Bounds on the strength of the ¹A₁ → ¹B₂ line of 1,3,4-thiadiazole

1,3,4-Thiadiazole, C₂H₂N₂S, is the planar ring S–CH–N–N–CH, numbered 1 to 5 in that order. The ring atoms lie on a circle in the yz plane, with z pointing from its centre to S1 and numbers increasing from +z towards +y, and outside bonds are radial. Its bonds, and their symmetric copies, are S1–C2 = 1.73, C2–N3 = 1.31, N3–N4 = 1.34 and C–H = 1.09 Å. Ĥ is the Coulomb Hamiltonian of 6 π electrons (38 more are frozen) in 5 orbitals: π₁² π₂² π₃² of Hartree–Fock (RHF) in cc-pVDZ, and the 2 virtual π combinations closest to the STO-3G space. Its rounded integrals define a finite-basis problem, not the continuum one. Energies are in mEh, with totals counted from E(RHF) = −583.271 Eh. The Fock levels are π₁ −598 (25% each on N3 and N4), π₂ −404 (68% on S1), π₃ −392 (33% each on C2 and C5), π₄ 179 (33% each on C2 and C5) and π₅ 290 (33% each on N3 and N4). Percentages are uncertified weights of orbitals on atoms and, below, of vectors in excitations i → a of the RHF determinant (only the largest are listed). The active orbitals are then relaxed to minimize the mean energy of the two states below (CASSCF), and keep their names.

ψ₀ is the lowest of 28 ¹A₁ states and ψ₁ the lowest of 22 ¹B₂ states (in C₂v), ω above it. Bound T = |⟨ψ₁|Σy|ψ₀⟩|, with the sum over electrons, in bohr, and this component's oscillator strength f = ⅔ωT² (ω in Eh), given sharp floors under the next level of each symmetry. The trial pairs φ₀, φ₁ start from the determinant with RHF's occupations and its best combination of single excitations (rank 0/1), and are improved by the Ritz method in their Krylov spaces. Bounds are rounded outwards. Widths are taken from the printed bounds; other table entries, intermediate steps and diagnostics use unrounded values.

As an exception, the bounds on f come from the printed ones on T and ω. The sines s₀ and s₁ and the margin e are rounded up, and the percentage after “at least” down.

ψ₁ is 72% π₃ → π₄, 10% π₂ → π₅ and 10% π₂ π₃ → π₄². The second levels, rounded down and proved by untimed Cholesky factorizations, are β = 200 for ¹A₁ (60% π₂ → π₄) and 326 for ¹B₂ (68% π₂ → π₅). Filling the highest eigenvalues of y in these orbitals, 2.39, 1.28 and 0, with 6 electrons gives ‖Σy‖ ≤ 7.4.

A trial state with mean energy E and spread σ is within an angle tan θ ≤ σ/(β − E) of its target; call the resulting sines s₀ and s₁. Let t = |⟨φ₁|Σy|φ₀⟩|, and let Δ_j = √(‖Σy φ_j‖² − t²) be the size of whatever else the operator makes of φ_j. Splitting each ψ along and across its φ, Cauchy–Schwarz puts T within e = s₁Δ₀ + s₀Δ₁ + s₀s₁‖Σy‖ of t cos θ₀ cos θ₁.

At Krylov 4, tan θ₀ ≤ 9.867/(200 + 51.8) and tan θ₁ ≤ 28.81/(326 − 243.3), so s₀ = 0.0392 and s₁ = 0.330. There t = 1.029, Δ₀ = 1.53 (77% π₂ → π₅ and 12% π₃ → π₄) and Δ₁ = 2.35 (29% π₁ → π₄ and 27% π₃² → π₄²). So e = 0.330×1.53 + 0.0392×2.35 + 0.0392×0.330×7.4 ≈ 0.70, and T lies between 0.9436×1.029 − e and 1.029 + e, in [0.2, 1.8]. Temple's corrections σ²/(β − E) are 0.387 and 10.0, which put ω in [285, 296] about E₁ − E₀ = 295.1.
trial pair | dimensions | ms | t | Δ₀ | Δ₁ | s₀ | s₁ | T | ω | f
rank 0/1 | 1/3 | 0.2 | 1.371 | 1.72 | 2.79 | 0.703 | 0.988 | [0, 11] | [−722, 494] | ≤ 40
Krylov 2 | 2/2 | 0.2 | 1.190 | 1.51 | 2.53 | 0.266 | 0.819 | [0, 4.8] | [186, 331] | [0, 5.1]
Krylov 4 | 4/4 | 0.4 | 1.029 | 1.53 | 2.35 | 0.0392 | 0.330 | [0.2, 1.8] | [285, 296] | [0, 0.64]
Krylov 6 | 6/6 | 0.7 | 0.9849 | 1.55 | 2.38 | 0.00686 | 0.0908 | [0.81, 1.15] | [293.12, 293.84] | [0.12, 0.26]
Krylov 8 | 8/8 | 0.9 | 0.9688 | 1.56 | 2.37 | 0.00131 | 0.0277 | [0.921, 1.016] | [293.647, 293.713] | [0.166, 0.203]

At Krylov 8, 93% of e comes from the upper state's angle alone; the upper state is 84 below its β, and the lower one 252. T's interval, of first order in the errors, is 9.8% of its middle wide, while ω's, of second order, is 0.022%. This space has no diffuse or outer correlating orbitals, so the real line can lie far from the model's. The starting pair gives f = 0.376, at least 85% too high.